Building Bazley's bound for ¹Σg⁺, ³Σu⁺ and ¹Σu⁺ in two electrons on three charges 1/2 (line, R = 5 bohr)

Two electrons move in the continuum around fixed point charges: X(1), X(2) and X(3) lie on a line in that order, with spacing R, where R = 5. In atomic units Ĥ = h₁ + h₂ + 1/r₁₂, with h = −∇²/2 − (1/2)/r_X(1) − (1/2)/r_X(2) − (1/2)/r_X(3). Energies omit the Coulomb energy among the centres, 2·(1/4)/5 + (1/4)/10 = 0.125. The point group is D∞h, of whose rotations about the z axis only multiples of 45° are used to sort the states. In each of the sectors ¹Σg⁺ (totally symmetric), ³Σu⁺ (transforming like z) and ¹Σu⁺, the levels are E₀ ≤ E₁ ≤ …, with each multiplet counted once. Which configurations carry the lower bound on E₀?

Bounds are rounded outwards (lower ones down, upper ones up), and M's diagonal is rounded up with a margin. Gaps and percentages come from the printed numbers.

The states of h below −0.051 are counted by the eigenvalues above 1 of its Birman–Schwinger kernel. Expanding that in 1518 Sturmians, with a bound on the rest, shows that eigenvalue number 32 is at most 0.967, so there are only 31: 6×σg + 5×σu + 4×πu + 2×πg + 2×δg + δu + φu. Gaussian orbitals |i⟩ approximate those, and 2×πu + 2×σg + πg + 2×σu + δg more, marked °, allow for correlation. Bounds on their residuals prove h ≥ Σ eᵢ|i⟩⟨i| − 0.051(1 − P), where P projects on all 43. These are the main ones used below, with their radius about the centre of charge, their mean inverse distance from each kind of centre (which shows where they sit) and their e:

orbital | √⟨r²⟩ | ⟨1/r_X(1)⟩ | ⟨1/r_X(2)⟩ | e
1σg | 3.59 | 0.23 | 0.47 | −0.3337
1σu | 5.44 | 0.33 | 0.21 | −0.2701
2σg | 5.70 | 0.30 | 0.31 | −0.2162
1πu | 6.12 | 0.16 | 0.21 | −0.1680
3σg | 8.4 | 0.14 | 0.16 | −0.1325
1πg | 8.3 | 0.15 | 0.14 | −0.1207
2σu | 11 | 0.13 | 0.13 | −0.1120
2πu | 12 | 0.10 | 0.12 | −0.0898
3σu | 9.7 | 0.15 | 0.13 | −0.0865
4σu | 18 | 0.08 | 0.08 | −0.0635
7σg° | 10 | 0.25 | 0.23 | −0.0334
3πg° | 11 | 0.17 | 0.17 | −0.0292
6σu° | 11 | 0.18 | 0.22 | −0.0234
6πu° | 11 | 0.14 | 0.27 | −0.0134

Without repulsion a configuration has its bare energy, the sum of its e. A state with an electron outside P is only known to lie above −0.3337 − 0.051 = −0.3847, a ceiling on every bound from these orbitals. Bazley's projection restores part of the repulsion: by Cauchy–Schwarz, 1/r₁₂ is at least the operator that is (Q r₁₂ Q)⁻¹ on a set Q of configurations and 0 elsewhere, so that replacement lowers every level. A bound is set either by an eigenvalue of the matrix inside Q or by something left outside. Q starts from the lowest configuration. Each later step adds the lowest one outside if that holds the bound down, and otherwise the one that gains most at that step. The first few give a certificate: with their bare energies D on a diagonal and a rounded matrix M ≥ Q r₁₂ Q, completing squares in D + M⁻¹ − x leaves as many negative ones as there are eigenvalues below x. That is done with the exact M⁻¹ and shown rounded, without terms under 0.0005, and rounding M and x can leave it a little below the table's row for the same configurations. The conclusions use each table's last row, and not these short certificates.

¹Σg⁺ has 8·9/2 (σg⊗σg) + 7·8/2 (σu⊗σu) + 6·7/2 (πu⊗πu) + 3·4/2 (πg⊗πg) + 3·4/2 (δg⊗δg) + 1·2/2 (δu⊗δu) + 1·2/2 (φu⊗φu) = 99 configurations. From above, 256 correlated Gaussians give −0.4708, which leaves 0.1966 to recover from bare (1σg)².

added to Q | its bare energy | bound set by | E₀ ≥ | recovered
(1σg)² | −0.3337 − 0.3337 = −0.6674 | 1σg 2σg | −0.5499 | 59.8%
1σg 2σg | −0.3337 − 0.2162 = −0.5499 | (1σu)² | −0.5402 | 64.7%
(1σu)² | −0.2701 − 0.2701 = −0.5402 | Q's matrix | −0.4734 | 98.7%
(1πu)² | −0.1680 − 0.1680 = −0.3360 | Q's matrix | −0.4729 | 98.9%
1σg 7σg° | −0.3337 − 0.0334 = −0.3671 | Q's matrix | −0.4727 | 99.0%
1πu 6πu° | −0.1680 − 0.0134 = −0.1814 | Q's matrix | −0.4726 | 99.1%
1πu 2πu | −0.1680 − 0.0898 = −0.2578 | Q's matrix | −0.4725 | 99.1%
all 99 |  | Q's matrix | −0.4718 | 99.5%

For the first four, with x = −0.474:

rows of M | rows of M⁻¹, to four decimals | diagonal of D + M⁻¹ − x
4.58  −1.36  1.17  −0.55 | 0.2410  0.0463  −0.0270  0.0168 | 0.0476
−1.36  5.79  −2.17  0.07 | 0.0463  0.2052  0.0577  0.0008 | 0.1293
1.17  −2.17  6.78  0.09 | −0.0270  0.0577  0.1707  −0.0044 | 0.1045
−0.55  0.07  0.09  7.85 | 0.0168  0.0008  −0.0044  0.1286 | 0.2666

The quadratic form is about 0.267(v₄ + 0.063v₁ + 0.003v₂ − 0.016v₃)² + 0.129(v₂ + 0.358v₁ + 0.446v₃)² + 0.0787(v₃ − 0.602v₁)² + 0.0015v₁². Outside Q nothing is below 1σg 3σg at −0.4662, so E₀ ≥ −0.474, against the table's −0.4729. Ignoring everything outside Q, (1σg)² alone, with its own ⟨r₁₂⟩, would give the false −0.6674 + 1/4.568 ≈ −0.448. Using only M's diagonal would give −0.466, which is 0.0048 above the upper bound.

³Σu⁺ has 8·7 (σg⊗σu) + 6·3 (πu⊗πg) + 3·1 (δg⊗δu) = 77 configurations. From above, 256 correlated Gaussians give −0.4641, which leaves 0.1397 to recover from bare 1σg 1σu.

added to Q | its bare energy | bound set by | E₀ ≥ | recovered
1σg 1σu | −0.3337 − 0.2701 = −0.6038 | 1σu 2σg | −0.4863 | 84.1%
1σu 2σg | −0.2701 − 0.2162 = −0.4863 | Q's matrix | −0.4661 | 98.6%
1σg 2σu | −0.3337 − 0.1120 = −0.4457 | Q's matrix | −0.4659 | 98.7%
1σg 6σu° | −0.3337 − 0.0234 = −0.3571 | Q's matrix | −0.4657 | 98.9%
1πu 1πg | −0.1680 − 0.1207 = −0.2887 | Q's matrix | −0.4655 | 99.0%
1σg 4σu | −0.3337 − 0.0635 = −0.3972 | Q's matrix | −0.4654 | 99.1%
1πu 3πg° | −0.1680 − 0.0292 = −0.1972 | Q's matrix | −0.4653 | 99.1%
all 77 |  | Q's matrix | −0.4648 | 99.5%

For the first three, with x = −0.467:

rows of M | rows of M⁻¹, to four decimals | diagonal of D + M⁻¹ − x
7.16  −2.06  −0.93 | 0.1509  0.0337  0.0117 | 0.0141
−2.06  9.05  0.50 | 0.0337  0.1183  −0.0026 | 0.0990
−0.93  0.50  10.53 | 0.0117  −0.0026  0.0961 | 0.1174

The quadratic form is about 0.117(v₃ + 0.100v₁ − 0.022v₂)² + 0.0990(v₂ + 0.343v₁)² + 0.0013v₁². Outside Q nothing is below 1σg 3σu at −0.4202, so E₀ ≥ −0.467, against the table's −0.4659.

¹Σu⁺ has 8·7 (σg⊗σu) + 6·3 (πu⊗πg) + 3·1 (δg⊗δu) = 77 configurations. From above, 256 correlated Gaussians give −0.4029, which leaves 0.2009 to recover from bare 1σg 1σu.

added to Q | its bare energy | bound set by | E₀ ≥ | recovered
1σg 1σu | −0.3337 − 0.2701 = −0.6038 | 1σu 2σg | −0.4863 | 58.5%
1σu 2σg | −0.2701 − 0.2162 = −0.4863 | 1σg 2σu | −0.4457 | 78.7%
1σg 2σu | −0.3337 − 0.1120 = −0.4457 | 1σg 3σu | −0.4202 | 91.4%
1σg 3σu | −0.3337 − 0.0865 = −0.4202 | Q's matrix | −0.4064 | 98.3%
1πu 1πg | −0.1680 − 0.1207 = −0.2887 | Q's matrix | −0.4059 | 98.5%
1σg 6σu° | −0.3337 − 0.0234 = −0.3571 | Q's matrix | −0.4055 | 98.7%
1πu 3πg° | −0.1680 − 0.0292 = −0.1972 | Q's matrix | −0.4053 | 98.8%
all 77 |  | Q's matrix | −0.4044 | 99.3%

For the first five, with x = −0.407:

rows of M | rows of M⁻¹, to four decimals | diagonal of D + M⁻¹ − x
4.83  −1.00  −1.22  −0.33  −0.53 | 0.2236  0.0418  0.0230  0.0075  0.0142 | 0.0268
−1.00  4.85  0.76  0.76  −0.17 | 0.0418  0.2196  −0.0127  −0.0167  0.0065 | 0.1403
−1.22  0.76  10.44  −0.83  0.51 | 0.0230  −0.0127  0.1004  0.0103  −0.0041 | 0.0617
−0.33  0.76  −0.83  9.53  −0.71 | 0.0075  −0.0167  0.0103  0.1081  0.0087 | 0.0949
−0.53  −0.17  0.51  −0.71  8.37 | 0.0142  0.0065  −0.0041  0.0087  0.1215 | 0.2398

The quadratic form is about 0.240(v₅ + 0.059v₁ + 0.027v₂ − 0.017v₃ + 0.036v₄)² + 0.140(v₂ + 0.296v₁ − 0.090v₃ − 0.121v₄)² + 0.0925(v₄ + 0.129v₁ + 0.096v₃)² + 0.0597(v₃ + 0.433v₁)² + 0.0010v₁². Outside Q nothing is below 1σu 3σg at −0.4026, so E₀ ≥ −0.407, against the table's −0.4059. Ignoring everything outside Q, 1σg 1σu alone, with its own ⟨r₁₂⟩, would give the false −0.6038 + 1/4.814 ≈ −0.396.

Taking out of the full Q every configuration with an orbital of one symmetry lowers the bounds by:

orbitals | ¹Σg⁺ | ³Σu⁺ | ¹Σu⁺
σg | 0.1956 (to bare (1σg)²) | 0.1390 (to bare 1σg 1σu) | 0.1994 (to bare 1σg 1σu)
σu | 0.0684 (to bare (1σu)²) | 0.1390 (to bare 1σg 1σu) | 0.1994 (to bare 1σg 1σu)
πu | 0.0010 | 0.0004 | 0.0012
πg | under 0.0001 | 0.0004 | 0.0012
δg | under 0.0001 | under 0.0001 | under 0.0001
δu | under 0.0001 | under 0.0001 | under 0.0001
φu | under 0.0001 | unused | unused

The full bounds took 18 s. In the vector that attains each (uncertified), the slack comes from the projected repulsion and from replacing h by e. Those two parts reach from the unrounded bound up to that vector's own true energy, and so need not add up to the gap to the Gaussians' upper bound. That gap is also given relative to the ionization energy (the ion's ground energy, from a separate trial function, less this level's upper bound: −0.334 + 0.470 = 0.136 for ¹Σg⁺, −0.334 + 0.464 = 0.130 for ³Σu⁺, −0.334 + 0.402 = 0.068 for ¹Σu⁺).

sector | leading weights | true − projected repulsion | ⟨h₁ + h₂⟩ − bare | gap
¹Σg⁺ | (1σg)² 0.544, 1σg 2σg 0.225, (1σu)² 0.212 | 0.1388 − 0.1379 = 0.0009 | 0.0004 | 0.0010 (0.74%)
³Σu⁺ | 1σg 1σu 0.867, 1σu 2σg 0.115, 1σg 2σu 0.012 | 0.1227 − 0.1223 = 0.0004 | 0.0003 | 0.0007 (0.54%)
¹Σu⁺ | 1σg 1σu 0.719, 1σg 2σu 0.162, 1σu 2σg 0.090 | 0.1578 − 0.1565 = 0.0013 | 0.0007 | 0.0015 (2.2%)